Ground state of 8 particles with the inverse-cube repulsion 1/r³ in a 2D harmonic trap

8 identical classical particles move in 2 dimensions, each with the energy U = ρ²/2 at distance ρ from the centre. Each of the 28 pairs adds v = 1/r³, with r the straight-line distance. Enclose the lowest energy E₀ over all configurations.

Bounds, including the cost of any other n, are rounded outwards (lower ones down, upper ones up). Gaps come from the printed bounds.

The tangent in r² at r = 1.89 gives v ≥ 0.3703 − 0.062199r² (rounded outwards). As Σ_pairs r² ≤ 8 Σρ², each particle is left with U − 0.497592ρ² ≥ 0, and E₀ ≥ 10.36. A regular 8-gon at ρ = 1.53 has the distances 1.171, 2.164, 2.827, 3.06. Unrounded, they give v = 0.6228, 0.09871, 0.04426, 0.03490, with U = 1.17045, so E₀ ≤ 15.63.

The best of 600 numerical descents (7 mirror lines), with its particles grouped by ρ, and with distances and energies from the unrounded positions:
particles | ρ | azimuths φ (°) | nearest r | ΣU | Σv within
1 | 0 | – | 1.544 | 0 | 0
7 | 1.544 | 0 51 103 154 206 257 309 | 1.34 | 8.34591 | 3.66291
Pairs between rows add 1.90103. The total, verified and rounded up, gives E₀ ≤ 13.9099.

Let K(x, x′) = Σ_m K_m(ρ, ρ′) cos m(φ − φ′). If each K_m is a positive semidefinite form in a few functions of ρ, then Σ_ij K, with i = j included, is a sum of squares. Subtracting it and sharing the one-body terms among the pairs gives E₀ ≥ 28 min [v − 2K(x, x′) + W(x) + W(x′)] with W = [U − K(x, x)]/7. With functions adapted to the trial configuration above, a semidefinite program picks K at sampled positions, and the minimum is then bounded rigorously on small cells, and far out by the growth of U. Its dual, the relaxed optimum, is a pair distribution that no configuration need have. The table gives its (uncertified) particle count and mean ρ in zones cut midway between the rows above. Gaps are relative to 8a|v′(a)| = 9.97, with a = 1.34 the median nearest distance.
functions for m = 0, 1, … | relaxed optimum | lower bound | gap | seconds
2 1 1 | 1.28 at 0.12, 6.72 at 1.34 | 11.36 | 26% | 5.0
3 2 1 1 | 0.01 at 0.3, 7.99 at 1.3 | 12.79 | 11% | 5.5
4 3 2 2 1 1 1 | 1.04 at 0.16, 6.96 at 1.52 | 13.757 | 1.5% | 9.3
6 4 3 3 3 2 2 1 1 1 | 1 at ≈0, 7 at 1.54 | 13.9084 | 0.015% | 17

A harmonic costs nothing on a thin ring where its own sum vanishes. On the trial's largest row, the unrounded angles give Σ_ij cos m(φ − φ′) = 0, 0, 0, 0, 0, 0, 49, 0, 0 for m = 1 to 9. Most of the best kernel's gap of 0.0015 is lost in passing from sampled positions to whole cells.

The number n of particles with ρ < 0.75 is 1 in the trial and 1 in the best kernel's relaxed optimum. Once n is fixed, pairs with two, one or no particles there can have separate minima. For n = 1 a new kernel gives 7 × 0.4961722 + 21 × 0.4969238 ≥ 13.9086. One more kernel is made for n = 0 and one for n = 2 to 8 together (39 s in all), and each n takes the best bound from any kernel, the earlier ones included:
n | E, at least
0 | 14.1615
1 | 13.9086
2 | 14.0231
3 | 14.2200
4 to 8 | 14.4189
Every ground state thus has n = 1, and any other n costs at least 0.11 more. In all, 13.9086 ≤ E₀ ≤ 13.9099, a gap of 0.013% against the tangent's 36%.